Weighted clusters for the spin-1 bilinear-biquadratic model on the frustrated bilayer kagome lattice, J = (0.3, 1, 0.4), b = 0.8

Spins 1 sit on the infinite frustrated bilayer kagome lattice. Its 2D cell has six sites (A1 to A6), and A3(−1,1) is A3 shifted by (−1,1) cells. Each cell's 27 bonds form three symmetry classes:
class 1, J₁ = 0.3: A1–A3, A1–A3(−1,1), A1–A5, A1–A5(0,1), A2–A4, A2–A4(1,−1), A2–A6, A2–A6(1,0), A3–A5, A3–A5(1,0), A4–A6, A4–A6(0,1) (in a layer, making separate nets)
class 2, J₂ = 1: A1–A4, A2–A3, A5–A6 (rungs, making dimers)
class 3, J₃ = 0.4: A1–A2, A1–A2(−1,1), A1–A6, A1–A6(0,1), A2–A5, A2–A5(1,0), A3–A4, A3–A4(1,−1), A3–A6, A3–A6(1,0), A4–A5, A4–A5(0,1) (diagonals between the layers, making a connected net)
H = Σ J [Sᵢ·Sⱼ + b (Sᵢ·Sⱼ)²] counts each bond once, with b = 0.8 and ħ = 1. Bound the ground-state energy per site, e.

Bounds are rounded outwards (lower ones down, upper ones up). Gaps and percentages come from the printed numbers.

Let c₁, c₂, c₃ be the means of ⟨S·S⟩ over each class and q₁, q₂, q₃ those of ⟨(S·S)²⟩ over each class. Then e = 0.6 c₁ + 0.5 c₂ + 0.8 c₃ + 0.48 q₁ + 0.4 q₂ + 0.64 q₃. One bond has S·S = −2, −1, 1 at total spin 0, 1, 2, with levels 0.36, −0.06, 0.54 in class 1; 1.2, −0.2, 1.8 in class 2; 0.48, −0.08, 0.72 in class 3. Term by term, e ≥ −2 × 0.06 − (1/2) × 0.2 − 2 × 0.08 = −0.3800.

Any state bounds e from above. These repeat a unit along the given cell vectors, perhaps with commuting or disjoint gates on top, so that interval arithmetic can evaluate them on the infinite lattice.
optimized unit | repeated by | e ≤
six unentangled spins | (1,0) (0,1) | 1.6804
one 6-site cluster | (1,0) (0,1) | 1.1717
one 6-site cluster joined by two 3-site gates | (1,0) (0,1) | 1.1717

For Anderson's cluster bound, spread one cell's total couplings, 3.6 for c₁, 3 for c₂, 4.8 for c₃, 2.88 for q₁, 2.4 for q₂ and 3.84 for q₃, over the matching terms in a cluster, to make an operator W. Averaged over its symmetry copies, ⟨W⟩ = 6e in the ground state, so e ≥ λ/6 for its lowest eigenvalue λ. The weights can be tuned, and other terms added with weights that cancel over equivalent places, since neither changes that average. These are six of 43 clusters tried with tuned weights, each the best trade-off of bound and simplicity in its size range, except V, picked as a weaker contrast:
I, a tetrahedron: A1, A2, A5, A6
II, a 5-site simplex: A1, A2, A4, A5, A6
III, A1 with six of its nine neighbours: A1, A3(−1,1), A5(0,1), A4, A2(−1,1), A6(0,1), A3
IV, A1 with seven of its nine neighbours: A1, A3(−1,1), A5(0,1), A4, A2(−1,1), A6(0,1), A3, A2
V, a tetrahedron with four of its ten neighbours: A1, A2, A3, A4, A5(1,0), A5(0,1), A6(1,0), A6(0,1)
VI, a class-2 bond with its eight neighbours: A1, A4, A2, A3, A5, A6, A5(0,1), A6(0,1), A2(−1,1), A3(−1,1)

The table has certified lower bounds on e, with the number of free weights in brackets. The gap is from a row's best bound to the best trial state's energy, relative to 0.8550, that state's depth below the infinite-temperature energy 152/75.
cluster | sites | bonds by class | equal weights | tuned weights | added pair terms | added four-site terms | gap | seconds
I | 4 | 2+1+3 | 0.6626 | 0.6825 (2) | none free | none free | 57% | <0.1
II | 5 | 4+2+4 | 0.9260 | 0.9498 (6) | none free | 0.9498 (7) | 26% | 0.1
III | 7 | 7+3+7 | 0.9452 | 0.9810 (28) | none free | 0.9847 (67) | 22% | 3
IV | 8 | 8+4+8 | 1.0036 | 1.0620 (18) | none free | 1.0630 (54) | 13% | 6
V | 8 | 6+4+6 | 0.8472 | 0.9311 (6) | none free | 0.9360 (16) | 28% | 0.8
VI | 10 | 12+5+12 | 1.0570 | 1.1112 (6) | none free | not run | 7.1% | 5
On VI, tuned weights close 47% of the gap from 1.0570 and added pair terms none. The 7 sites of III beat the 8 of V by 0.0487.

Number the sites of VI from 1 to 10. Each row's terms share its weight evenly.
for | terms | equal weight | mean in a ground state of that W | tuned weight
c₁ | 1–4, 1–5, 1–7, 1–10, 2–3, 2–6, 2–8, 2–9 | 2.4 | −0.121 | 3.645
c₁ | 3–6, 4–5, 7–10, 8–9 | 1.2 | −0.241 | −0.045
c₂ | 1–2 | 0.6 | −0.987 | 1.788
c₂ | 3–4, 5–6, 7–8, 9–10 | 2.4 | −0.997 | 1.212
c₃ | 1–3, 1–6, 1–8, 1–9, 2–4, 2–5, 2–7, 2–10 | 3.2 | −0.209 | 4.646
c₃ | 3–5, 4–6, 7–9, 8–10 | 1.6 | −0.259 | 0.154
q₁ | 1–4, 1–5, 1–7, 1–10, 2–3, 2–6, 2–8, 2–9 | 1.92 | 1.290 | 3.04
q₁ | 3–6, 4–5, 7–10, 8–9 | 0.96 | 1.241 | −0.16
q₂ | 1–2 | 0.48 | 1.008 | 1.462
q₂ | 3–4, 5–6, 7–8, 9–10 | 1.92 | 1.002 | 0.938
q₃ | 1–3, 1–6, 1–8, 1–9, 2–4, 2–5, 2–7, 2–10 | 2.56 | 1.290 | 3.804
q₃ | 3–5, 4–6, 7–9, 8–10 | 1.28 | 1.260 | 0.036
Equal weights let c₁ be −0.241 on 3–6 but −0.121 on the equivalent 1–4. Tuning gives these two terms the weights −0.011 and 0.46, and both means become −0.130 in a mixture of the tuned W's lowest states. For total Sᶻ = 0, 1, 2, 3, 4, W's lowest levels are 6.6675, 6.6675, 6.6676, 6.6676, 6.6739, and no other sector goes below the least of them. With these rounded weights, interval Cholesky factorization proves W ≥ 6.6675, so e ≥ 1.1112.

So 1.1112 ≤ e ≤ 1.1717, which is 0.5087 to 0.5692 below the unentangled state's 1.6804.
uncertified mean | optimum of cluster VI | best trial state | difference × coefficient in e
c₁ | −0.1298 | −0.1225 | 0.0044
c₂ | −0.9913 | −0.9999 | −0.0043
c₃ | −0.2033 | −0.1275 | 0.0606
q₁ | 1.2877 | 1.2892 | 0.0007
q₂ | 1.0052 | 1.0000 | −0.0021
q₃ | 1.2926 | 1.2942 | 0.0010
The last column adds up to 0.0603, which differs from cluster VI's gap of 0.0605 owing to rounding.

Retuning cluster IV, without added terms, at other values of b gives these bounds, beside some of its uncertified means:
b | e ≥ | q₁ | q₂ | q₃
0.2 | −0.3801 | 1.09 | 2.20 | 1.73
0.4 | 0.1367 | 1.24 | 1.06 | 1.37
0.6 | 0.6024 | 1.26 | 1.01 | 1.31
1 | 1.5189 | 1.28 | 1.00 | 1.26
1.2 | 1.9742 | 1.28 | 1.00 | 1.25
1.6 | 2.8818 | 1.29 | 1.00 | 1.24
Used as a trial state at another b, the original ground state has energy e + (0.6 q₁ + 0.5 q₂ + 0.8 q₃)(b − 0.8), which can't be below that row's bound. Since e ≤ 1.1717, b = 1.6 gives 0.6 q₁ + 0.5 q₂ + 0.8 q₃ ≥ (2.8818 − 1.1717)/0.8 ≥ 2.137 and b = 0.2 gives 0.6 q₁ + 0.5 q₂ + 0.8 q₃ ≤ (−0.3801 − 1.1717)/(−0.6) ≤ 2.587.